Testing the harmonic approximation for a quadratic-plus-sextic potential in three dimensions

A particle in three dimensions has H = −∇² + V with V = 9r⁶ + 9r² (ħ²/2m = 1). E₀ is its lowest energy with angular momentum ℓ = 3. Let C be the estimate of E₀ from the harmonic approximation at the minimum of V. Prove or refute the claim E₀ ≥ C.

Bounds are rounded outwards (lower ones down, upper ones up). Gaps and percentages come from the rounded numbers as printed.

Writing ψ = r³Yf(r), with Y a spherical harmonic, makes f a radial function in 9 dimensions, with ∇²f = f″ + 8f′/r and weight r⁸.

V is least at r = 0, where V ≈ 9r², a 9-dimensional oscillator. So C = 9·3 = 27.

For real W(r), integrating ‖f′ + Wf‖² by parts gives H = A†A + U, with A = d/dr + W and U = V + div W − W², where div W = W′ + 8W/r (it is enough to treat f that vanish near r = 0). As A†A ≥ 0, E₀ ≥ inf U, and a number lies under U if the difference can be written with no negative term. With W = ar, U = 9r⁶ + (9 − a²)r² + 9a, and inf U is largest near a = 5.32. For W = 5r,
  div W = 45 and W² = 25r²
  U = 9r⁶ − 16r² + 45
  U − 110/3 = 9r⁶ − 16r² + 25/3 = 9r²(r² − 2/3)² + 12(r² − 5/6)² ≥ 0
so E₀ ≥ 110/3 > 36.6. That exceeds C, so the claim is true here.

Upper bound. The mean energy of any trial state is at least E₀. The state f = e^(−ar²/2) has ⟨rⁿ⁺²⟩/⟨rⁿ⟩ = (n + 9)/(2a), and kinetic energy 9a/2. So ⟨H⟩ = 9a/2 + 11583/(8a³) + 81/(2a), which has a minimum near a = 5.99, and a = 6 gives E₀ ≤ 27 + 429/64 + 27/4 = 2589/64 < 40.5.

A more flexible state does better. Take f = (1 + 3r²)φ with φ = e^(−15r²/4), so that f′/φ = −45r³/2 − 3r/2. Averaging over the normalized φ², ⟨rⁿ⁺²⟩/⟨rⁿ⟩ = (n + 9)/15, so ⟨r²⟩ = 3/5, ⟨r⁴⟩ = 11/25, ⟨r⁶⟩ = 143/375, ⟨r⁸⟩ = 143/375 and ⟨r¹⁰⟩ = 2431/5625. Then
  norm = ⟨9r⁴ + 6r² + 1⟩ = 99/25 + 18/5 + 1 = 214/25
  kinetic = ⟨2025r⁶/4 + 135r⁴/2 + 9r²/4⟩ = 3861/20 + 297/10 + 27/20 = 2241/10
  potential = ⟨81r¹⁰ + 54r⁸ + 90r⁶ + 54r⁴ + 9r²⟩ = 21879/625 + 2574/125 + 858/25 + 594/25 + 27/5 = 74424/625
and E₀ ≤ (2241/10 + 74424/625)/(214/25) < 40.1.

So 36.6 ≤ E₀ ≤ 40.1, a gap of 8.8% of the height above the bottom of the well. Numerically (uncertified) E₀ ≈ 40.00. On the same scale the lower bound misses it by 8.5%, and the upper bounds 40.5 and 40.1 by 1.3% and 0.25%. C = 27 lies below the numerical E₀ by 33% of that scale.